Four particles on a line with contact forces, of masses 1, 1, 1 and 5

In the 1D continuum (ħ = 1), four particles with masses 1, 1, 1 and 5 have
H = p₁²/2 + p₂²/2 + p₃²/2 + p₄²/10 − 2δ(x₁₂) + δ(x₁₃) − 4δ(x₁₄) + δ(x₂₃) − 4δ(x₂₄) − 3δ(x₃₄).
E is the bottom of the spectrum at zero total momentum, with no exchange symmetry imposed. Here xᵢⱼ = xᵢ − xⱼ.

Final and intermediate bounds are rounded outwards (lower ones down, upper ones up). Percentage gaps come from the printed bounds.

1. Pairs. If the momentum k is conjugate to a separation x, the lowest level of ak² − gδ(x) is −g²/(4a). A sum of such terms is at least the sum of their minima, and repulsions can be dropped. If each particle splits its kinetic energy equally among its attractive pairs, they get a = 1/2, 17/60, 17/60, 8/15, and E ≥ −(4/(1/2) + 2·16/(17/60) + 9/(8/15))/4 = −18743/544 ≥ −34.46.

2. Local energy. The kinks of ψ = exp(−(1/6)(6|x₁₂| − 3|x₁₃| + 20|x₁₄| − 3|x₂₃| + 20|x₂₄| + 15|x₃₄|)) cancel every δ. With the particles in a given order, ψ decays along each gap at a rate that sums the coefficients across it. Let Q = Σ (change of rate at a particle)²/(its mass). With rates in units of 1/6, Hψ/ψ = −(1/72)Q. Up to symmetry the orders are
1234: rates 23, 34, 55; Q = 23² + 11² + 21² + 55²/5 = 1696
1243: rates 23, 34, 9; Q = 23² + 11² + 25²/5 + 9² = 856
1324: rates 23, 38, 55; Q = 23² + 15² + 17² + 55²/5 = 1648
1342: rates 23, 38, 23; Q = 23² + 15² + 15²/5 + 23² = 1328
1423: rates 23, 38, 9; Q = 23² + 15²/5 + 29² + 9² = 1496
3124: rates 9, 38, 55; Q = 9² + 29² + 17² + 55²/5 = 1816
By Barta's inequality the worst order, 3124, gives E ≥ −(1/72)·1816 = −227/9 ≥ −25.23.

3. The same ψ as a trial state. An order's weight is its relative multiplicity (1 unless marked) over the product of its rates:
Σ weights = 1/43010 + 1/7038 + 1/48070 + 1/20102 + 1/7866 + 1/18810 ≤ 0.00041618,
Σ weights·Q = 1696/43010 + 856/7038 + 1648/48070 + 1328/20102 + 1496/7866 + 1816/18810 ≥ 0.54813,
so E ≤ −(1/72)·0.54813/0.00041618 ≤ −18.29.

Result: −25.23 ≤ E ≤ −18.29. Relative to the trial state's total binding, 18.29, the gaps are 88.4% (equal shares) and 37.9% (local energy). Orders equivalent to 3124 hold 12.8% of ψ², and those equivalent to 1243, with the largest weight, hold 34.1%.

The same argument bounds each pair of fragments. Their largest Q (0 for one without attraction) add up to one of these values, each shown for one split:
234 and 1: 12² + 23² + 35²/5 = 918
124 and 3: 26² + 26² = 1352
123 and 4: 3² + 9² + 6² = 126
34 and 12: 15² + 15²/5 + 6² + 6² = 342
24 and 13: 20² + 20²/5 = 480
So the break-up threshold is at least −(1/72)·1352 ≥ −18.78, which is too low for −18.29 to prove binding.

Second case. Four particles with masses 1, 1, 1 and 5 have
H = p₁²/2 + p₂²/2 + p₃²/2 + p₄²/10 + δ(x₁₂) − 3δ(x₁₃) − 6δ(x₁₄) − 3δ(x₂₃) − 6δ(x₂₄) − 3δ(x₃₄).

1. Pairs. If each particle splits its kinetic energy equally among its attractive pairs, they get a = 5/12, 17/60, 5/12, 17/60, 0.2, and E ≥ −(2·9/(5/12) + 2·36/(17/60) + 9/0.2)/4 = −29097/340 ≥ −85.58.

2. Local energy. The kinks of ψ = exp(−(1/2)(−|x₁₂| + 3|x₁₃| + 10|x₁₄| + 3|x₂₃| + 10|x₂₄| + 5|x₃₄|)) cancel every δ. With rates in units of 1/2, Hψ/ψ = −(1/8)Q. Up to symmetry the orders are
1234: rates 12, 26, 25; Q = 12² + 14² + 1² + 25²/5 = 466
1243: rates 12, 26, 11; Q = 12² + 14² + 15²/5 + 11² = 506
1324: rates 12, 17, 25; Q = 12² + 5² + 8² + 25²/5 = 358
1342: rates 12, 17, 12; Q = 12² + 5² + 5²/5 + 12² = 318
1423: rates 12, 17, 11; Q = 12² + 5²/5 + 6² + 11² = 306
3124: rates 11, 17, 25; Q = 11² + 6² + 8² + 25²/5 = 346
By Barta's inequality the worst order, 1243, gives E ≥ −(1/8)·506 = −63.25.

3. The same ψ as a trial state.
Σ weights = 1/7800 + 1/3432 + 1/5100 + 1/2448 + 1/2244 + 1/4675 ≤ 0.0016837,
Σ weights·Q = 466/7800 + 506/3432 + 358/5100 + 318/2448 + 306/2244 + 346/4675 ≥ 0.61765,
so E ≤ −(1/8)·0.61765/0.0016837 ≤ −45.85.

Result: −63.25 ≤ E ≤ −45.85. Relative to the trial state's total binding, 45.85, the gaps are 86.7% (equal shares) and 37.9% (local energy). Orders equivalent to 1243 hold 17.3% of ψ², and those equivalent to 1423, with the largest weight, hold 26.5%.

The same argument bounds each pair of fragments. Their largest Q (0 for one without attraction) add up to one of these values, each shown for one split:
234 and 1: 13² + 5²/5 + 8² = 238
124 and 3: 9² + 11² + 20²/5 = 282
123 and 4: 2² + 4² + 6² = 56
34 and 12: 5² + 5²/5 = 30
24 and 13: 10² + 10²/5 + 3² + 3² = 138
So the break-up threshold is at least −(1/8)·282 = −35.25, and the cluster is bound by at least 10.6.

Third case. Four particles with masses 1, 1, 1 and 5 have
H = p₁²/2 + p₂²/2 + p₃²/2 + p₄²/10 − 4δ(x₁₂) − δ(x₁₃) − 2δ(x₁₄) − δ(x₂₃) − 2δ(x₂₄) − δ(x₃₄).

1. Pairs. If each particle splits its kinetic energy equally among its pairs, they get a = 1/3, 1/3, 0.2, 1/3, 0.2, 0.2, and E ≥ −(16/(1/3) + 2/(1/3) + 2·4/0.2 + 1/0.2)/4 = −24.75.

2. Local energy. The kinks of ψ = exp(−(1/6)(12|x₁₂| + 3|x₁₃| + 10|x₁₄| + 3|x₂₃| + 10|x₂₄| + 5|x₃₄|)) cancel every δ. With rates in units of 1/6, Hψ/ψ = −(1/72)Q. Up to symmetry the orders are
1234: rates 25, 26, 25; Q = 25² + 1² + 1² + 25²/5 = 752
1243: rates 25, 26, 11; Q = 25² + 1² + 15²/5 + 11² = 792
1324: rates 25, 30, 25; Q = 25² + 5² + 5² + 25²/5 = 800
1342: rates 25, 30, 25; Q = 25² + 5² + 5²/5 + 25² = 1280
1423: rates 25, 30, 11; Q = 25² + 5²/5 + 19² + 11² = 1112
3124: rates 11, 30, 25; Q = 11² + 19² + 5² + 25²/5 = 632
By Barta's inequality the worst order, 1342, gives E ≥ −(1/72)·1280 = −160/9 ≥ −17.78.

3. The same ψ as a trial state.
Σ weights = 1/16250 + 1/7150 + 1/18750 + 1/18750 + 1/8250 + 1/8250 ≤ 0.00055049,
Σ weights·Q = 752/16250 + 792/7150 + 800/18750 + 1280/18750 + 1112/8250 + 632/8250 ≥ 0.47937,
so E ≤ −(1/72)·0.47937/0.00055049 ≤ −12.09.

Result: −17.78 ≤ E ≤ −12.09. Relative to the trial state's total binding, 12.09, the gaps are 105% (equal shares) and 47.1% (local energy). Orders equivalent to 1342 hold 9.7% of ψ², and those equivalent to 1243, with the largest weight, hold 25.4%.

The same argument bounds each pair of fragments. Their largest Q add up to one of these values, each shown for one split:
234 and 1: 13² + 5²/5 + 8² = 238
124 and 3: 22² + 22² = 968
123 and 4: 15² + 15² = 450
34 and 12: 5² + 5²/5 + 12² + 12² = 318
24 and 13: 10² + 10²/5 + 3² + 3² = 138
So the break-up threshold is at least −(1/72)·968 ≥ −13.45, which is too low for −12.09 to prove binding.